Consistent marginals for the spin-1 Ising comb with a field along z

Each cell n ∈ ℤ has spins aₙ and bₙ of length 1 (ħ = 1), and

H = Σₙ [−aˣₙaˣₙ₊₁ − 2 aˣₙbˣₙ − 1.5 (aᶻₙ + bᶻₙ)].

Bound the ground-state energy per cell, e, by requiring a cluster's density matrix to look translation invariant.

Gaps and percentages come from the printed, rounded numbers, unless stated otherwise.

On the consecutive sites a₁, b₁, a₂, sharing each term equally among its copies gives

K = −aˣ₁aˣ₂ − 2 aˣ₁bˣ₁ − (3/4) (aᶻ₁ + aᶻ₂) − (3/2) bᶻ₁,

whose translates add up to H. The sectors of K begin at −3.9201 for even parity of the number of steps down from all spins up and −3.843 for odd. So e ≥ −3.9201 (bounds are verified and rounded outwards). Averaged over translations, the true state has the same reduced density matrix (marginal) on a₁ and a₂, and minimizing ⟨K⟩ under that condition raises the bound to −3.8577. To see what matters, each row below requires one more operator to have the same mean on all its copies in the cluster. Each was picked for its gain and simplicity, from up to 13 tried at that step. Any last rows that gained almost nothing are left out.

operator | copies' means in the previous optimal density matrix | e ≥ | part of the full gain so far
aᶻₙ | 0.44, 0.69 | −3.8658 | 87%
(aˣₙ)² | 0.867, 0.885 | −3.8577 | 100%

The multipliers of these conditions add terms that cancel between translates. Rounded, they give the certificate

K′ = −aˣ₁aˣ₂ − 2 aˣ₁bˣ₁ − 1.5 aᶻ₁ − 1.5 bᶻ₁ − 0.65 (aˣ₁)² + 0.65 (aˣ₂)².

The sectors of K′ begin at −3.85962 for even parity and −3.85962 for odd. So e ≥ −3.8597. The last row's −3.8577 uses the multipliers before rounding, in a separate certificate.

On a₁…a₃, equal shares give −3.9005, and equal marginals on a₁b₁a₂ and a₂b₂a₃ give −3.8313.

operator | copies' means in the previous optimal density matrix | e ≥ | part of the full gain so far | lost if only this row is dropped (from unrounded values)
aᶻₙ | 0.44, 0.36, 0.75 | −3.8371 | 92% | 22%
aˣₙaˣₙ₊₁ | 0.772, 0.789 | −3.8343 | 96% | 4%
(aˣₙ)² | 0.892, 0.891, 0.905 | −3.8330 | 98% | 2%

Rounded, the multipliers of these conditions give

K″ = −0.8 aˣ₁aˣ₂ − 0.2 aˣ₂aˣ₃ − aˣ₁bˣ₁ − aˣ₂bˣ₂ − 0.7 aᶻ₁ − 0.8 aᶻ₂ − 0.75 bᶻ₁ − 0.75 bᶻ₂ − 0.05 (aˣ₁)² − 0.1 (aˣ₂)² + 0.15 (aˣ₃)².

The sectors of K″ begin at −3.8333 for even parity and −3.8333 for odd. So e ≥ −3.8333. The last row's −3.8330 uses the multipliers before rounding, and the full −3.8313 uses all the conditions, in separate certificates.

Matrix-product states of bond dimension χ give e ≤ −3.8268 (χ = 2) and −3.8270 (χ = 4 to 32). The best product state found has −3.8086, so the correlation energy is about 0.0184. The table's three lower bounds impose no condition, equal means for the terms of H, and equal marginals. The gap from the third to −3.8270 is given relative to the correlation energy.

best cluster tried of each length | states | no condition | terms of H | marginals | gap | time
a₁b₁a₂ | 27 | −3.9201 | −3.8658 | −3.8577 | 167% | 0.4 s
a₁…b₂ | 81 | −3.849 | −3.849 | −3.849 | 120% | 0.04 s
a₁…a₃ | 243 | −3.9005 | −3.8342 | −3.8313 | 23% | 0.5 s

Hence −3.8313 ≤ e ≤ −3.8270. The lower bound comes from the marginals on a₁…a₃, by a separate certificate that is not printed. On a₁…a₃, operators outside H close 40% of the gap left at −3.8342.

uncertified mean | optimum on 3 spins | on 5 | trial state
aˣₙaˣₙ₊₁ | 0.765 | 0.791 | 0.803
aˣₙbˣₙ | 0.660 | 0.686 | 0.695
aᶻₙ | 0.502 | 0.451 | 0.436
bᶻₙ | 0.680 | 0.662 | 0.653
(aˣₙ)² | 0.876 | 0.896 | 0.902

The optimum has entropy 0.25 bits on a₁b₁a₂ but 0.97 on a₁, a drop that no translation-invariant state can have. On a₁…a₃ the drop is 0.42 bits.

With coefficient g on O = aᶻₙ + bᶻₙ, equal marginals within a₁…a₃ and freshly optimized trial states with χ ≤ 16 give:

g | e ≥ | e ≤ | product state | gap | ⟨O⟩ at the optimum | in the trial state
−0.375 | −3.052643 | −3.052642 | −3.052564 | 1.3% | 0.280 | 0.280
−0.75 | −3.209578 | −3.209572 | −3.208337 | 0.49% | 0.556 | 0.556
−1.5 | −3.8313 | −3.8270 | −3.8086 | 23% | 1.113 | 1.089
−2.25 | −4.896 | −4.861 | −4.755 | 33% | 1.684 | 1.716
−3 | −6.251 | −6.236 | −6.014 | 6.8% | 1.883 | 1.898